Resonant atoms and molecules on the chain at filling 1

Each site of the infinite chain holds any number of atoms a and molecules b, with n = n_a + 2n_b. A site has 2 neighbours.
H = −Σ_⟨ij⟩ K_ij + Σ u_i, with K_ij = a_i†a_j + ½b_i†b_j + h.c. and u = 4n(n − 1) + 4n_b − 2(b†a² + h.c.).
Bound e, the lowest energy per site at mean density ⟨n⟩ = 1.

Bounds and percentage ranges are rounded outwards (lower ends down, upper ends up). Gaps and other percentages come from the printed numbers.

Anderson's bound writes H as a sum of overlapping cluster Hamiltonians h, each at least its lowest level. A chemical potential handles the density: replacing u by v = u − 0.3n shifts e by −0.3. Each h conserves N = Σ n, so small N can be diagonalized (levels at or near the minimum are rounded down, to certified floors). For the tail of large N, h is bounded by a sum of one-site floors, since ±K_ij ≤ n_i + n_j, and b†a² + h.c. ≤ 4n_b + ¼n_a(n_a − 1) gives u ≥ −(11/2)n + (7/2)n².
A bond has h = −K₁₂ + ½(v₁ + v₂). On |b, 0⟩, |a, a⟩, |a², 0⟩ (symmetrized) it is [5.2, 0, −√2; 0, −0.3, −2; −√2, −2, 3.7]. For N = 0…4 the lowest levels are 0, −1.15, −1.1767, 0.791, 4.281. For whole n the floor is 1.75n² − 3.9n ≥ 5n − 10.95 on each end, so h ≥ 5N − 21.9, which is at least 3.1 from N = 5 on. So e ≥ 0.3 − 1.1767 ≥ −0.877.

For the star of bonds around a site, let h be 0.72u − 1.7n at the centre, plus the mean of 0.28u + 0.01n − K over its 2 neighbours. For N = 0…7 the lowest levels are 0, −1.955, −2.303, −2.3533, −1.823, −0.917, 0.509, 2.375. For whole n the floor is 2.52n² − 6.66n ≥ 2n − 7.24 on the centre and 0.49n² − 1.265n ≥ 2n − 5.385 on each of 2 tips, so h ≥ 2N − 18.01, which is at least −2.01 from N = 8 on. The stars add up to H with u replaced by u − 1.69n, so e ≥ 1.69 − 2.3533 ≥ −0.664.

Trial states bound e from above. The best Gutzwiller product of one-site states that was found has probabilities P(0), P(1), … ≈ 0.112, 0.778, 0.108, 0.002, <0.001, … with |⟨a⟩| = 0.71 and |⟨b⟩| = 0.04. From its unrounded amplitudes, on-site energy 0.781 and hopping −1.024 give e ≤ −0.243. Products of clusters of 2 sites, holding 1/2 of the bonds, give −0.337. A pair gas starts from n = 1 everywhere, each site in its lowest state, with energy 0. Exciting a bond to the normalized first-order correction to its two sites costs Δ = 132/19, with matrix element τ = 1.947. Let ψ be the square root of a distribution that excites disjoint bonds with weight y² each, y = 0.24. As ψ ≥ 0 and no off-diagonal element of H is positive, other hops can be dropped, and a bond that is excited with probability w adds at most w(Δ − 2τ/y). The monomer–dimer recursion gives w ≥ 0.04923. With 1 bond per site that adds at most −0.456, so e ≤ −0.456. Matrix-product states of bond dimension 2, 4, 8 and 12 give −0.404, −0.531, −0.533 and −0.532.

In the table, a cluster's bonds first have equal weights within a class, each with its share of its ends. Then each u, n and bond gets its own weight. The chemical potential is optimized for every entry. Sectors up to the listed N are certified one by one, on symmetric states, which hold the lowest level by Perron–Frobenius. Gaps from the reweighted bounds to −0.533 are relative to T = 1.04, the size of the hopping energy in the matrix-product state.
clusters | sites | N ≤ | states in the largest sector | e ≥ (equal) | e ≥ (reweighted) | gap | seconds
bonds | 2 | 18 | 195 | −0.877 | −0.877 | 33% | 0.2
stars | 3 | 8 | 158 | −0.689 | −0.664 | 13% | 0.2
4 consecutive sites | 4 | 13 | 5016 | −0.635 | −0.595 | 6.0% | 1
5 consecutive sites | 5 | 19 | 249184 | −0.609 | −0.566 | 3.2% | 160

Once averaged over the lattice's symmetries, a state has the same ⟨n⟩, ⟨u⟩ and ⟨K⟩ throughout each class, and reweighting exploits that. The optimum of the equally weighted 5 consecutive sites has these uncertified averages:
part | averages | its best share of the class's u or K
α: 2 sites of degree 1 | ⟨n⟩ = 1.00, ⟨u⟩ = 0.44 | 0.04
β: 2 sites of degree 2 | ⟨n⟩ = 1.00, ⟨u⟩ = 0.60 | 0.54
γ: 1 site of degree 2 | ⟨n⟩ = 1.00, ⟨u⟩ = 0.54 | 0.42
2 bonds α–β | ⟨K⟩ = 1.24 | 0.27
2 bonds β–γ | ⟨K⟩ = 1.07 | 0.73
After reweighting, ⟨u⟩ = 0.57 on sites and ⟨K⟩ = 1.13 on bonds. Leaving the weights of n, of u or of the bonds unoptimized gives −0.587, −0.604 or −0.595. With all weights free, also making equivalent sites agree on every P(n) up to n = 4 gives −0.565. At the reweighted optimum (−0.566) the 5-site cluster has N = 5, and P(n) ≈ 0.081, 0.839, 0.079, 0.001, <0.001, … on a site of degree 2, against 0.071, 0.858, 0.070, 0.001, <0.001, … in the matrix-product state. Thus −0.565 ≤ e ≤ −0.533, and the Gutzwiller bound is too high by 27% to 31% of T.

With the hopping scaled by s, using reweighted 4 consecutive sites:
s | e ≥ | Gutzwiller e ≤
1/4 | −0.036 (limited by the tail) | 0.000
1/2 | −0.145 (limited by the tail) | 0.000
3/4 | −0.333 | −0.040
5/4 | −0.917 | −0.533
3/2 | −1.281 | −0.872
2 | −2.088 | −1.634
As e is concave in s, the true hopping energy at s = 1 is at least (−1.281 + 0.533)/0.5 = −1.496 and at most (−0.533 + 0.333)/0.25 = −0.8.